Two bosons in a harmonic trap with a dimple, in one dimension

Two bosons (ħ = m = 1) move in the continuum on the whole line, in the potential v(x) = 0.125x² − 2 exp(−x²). They have the Gaussian repulsion w(r) = 2 exp(−4r²). E is the lowest level, and E′ the second level.

Bounds, including those on v, orbital energies and Onsager's cost, are rounded outwards (lower ones down, upper ones up). Gaps come from the printed numbers.

Cutting the line at ±7 with Neumann conditions can only lower E, and v ≥ 6.124 outside. With one or two particles out there, their repulsion dropped and the rest bounded as below, the energy is at least −1.140 + 6.124 = 4.984 or 2 × 6.124 = 12.248. So a lower bound for |x| < 7 holds on the whole line, up to 4.984.

Inside the cuts, orbitals 1 to 7 have energies of at least −1.140, 0.205, 0.941, 1.467, 2.003, 2.524, 3.040. Dropping w gives E ≥ −2 × 1.140 = −2.280.

Onsager: w is positive definite, so the two particles with countercharges 0.7 and 0.7 at −0.5 and 0.5 have energy ≥ 0, self-terms included. In place of their repulsion, v gains 0.7w(|x + 0.5|) + 0.7w(|x − 0.5|), at a cost of ½(2 + 0.7² + 0.7²)w(0) + 0.49w(1) ≤ 2.998. The new levels inside the cuts give E ≥ −2 × 0.100 − 2.998 = −3.198, worse than dropping w.

A preliminary trial state gives E ≤ −1.61. Bazley's inequality w ≥ P[P(w + c)⁻¹P]⁻¹P − c holds for any projection P and shift c > 0. If P keeps the orbital products with energy under the cutoff −1.61 + c, all others stay at or above −1.61, and a finite matrix gives the bound. For the orbitals (1,1) alone, ⟨w⟩ ≈ 0.782 would become 1/1.113 − 0.5 ≈ 0.398 at c = 0.5. The cutoff −1.11 keeps one state and gives −1.881. The best trial state's main configurations in the first eight orbitals have these uncertified weights.
orbitals | energy | in that matrix's lowest state | in the best trial state
(1,1) | −2 × 1.140 = −2.280 | 1.0000 | 0.9559
(1,3) | −1.140 + 0.941 = −0.199 | left out | 0.0228
(2,2) | 2 × 0.205 = 0.410 | left out | 0.0108
(1,5) | −1.140 + 2.003 = 0.863 | left out | 0.0032
(2,4) | 0.205 + 1.467 = 1.672 | left out | 0.0022
(1,7) | −1.140 + 3.040 = 1.900 | left out | 0.0008
(2,6) | 0.205 + 2.524 = 2.729 | left out | 0.0007
all others | – | under 0.0005 | 0.0036

Rayleigh–Ritz with walls at ±7 gives upper bounds, and gaps are relative to w's effect, 0.658.
c | cutoff | Neumann states | lower | upper | gap | time
0.5 | −1.11 | 1 | −1.89 | −1.49 | 61% | 40 ms
1.5 | −0.11 | 3 | −1.72 | −1.54 | 27% | 40 ms
3 | 1.39 | 8 | −1.655 | −1.582 | 11% | 50 ms
7 | 5.39 | 40 | −1.628 | −1.612 | 2.4% | 50 ms
15 | 13.39 | 167 | −1.6223 | −1.6203 | 0.30% | 80 ms
30 | 28.39 | 413 | −1.621787 | −1.621691 | 0.015% | 0.23 s
So −1.621787 ≤ E ≤ −1.621691. The trial state has ⟨w⟩ ≈ 0.530 and largest natural occupations 1.964, 0.029, 0.006, under 0.001.

The same method encloses the other states.
state | bound without w (inside the cuts) | main orbitals and weight | lower | upper | minus E
second level | −0.935 | (1,2), 91% | −0.494680 | −0.494634 | [1.127011, 1.127153]
third level | −0.199 | (1,3), 93% | 0.012817 | 0.012878 | [1.634508, 1.634665]

Other repulsions give:
w | E | E′ − E
0.2 exp(−4r²) | [−2.20158, −2.20157] | [1.32587, 1.32590]
0.5 exp(−4r²) | [−2.09068, −2.09065] | [1.29593, 1.29599]
exp(−4r²) | [−1.91842, −1.91836] | [1.24226, 1.24236]
3 exp(−4r²) | [−1.38681, −1.38671] | [1.01456, 1.01470]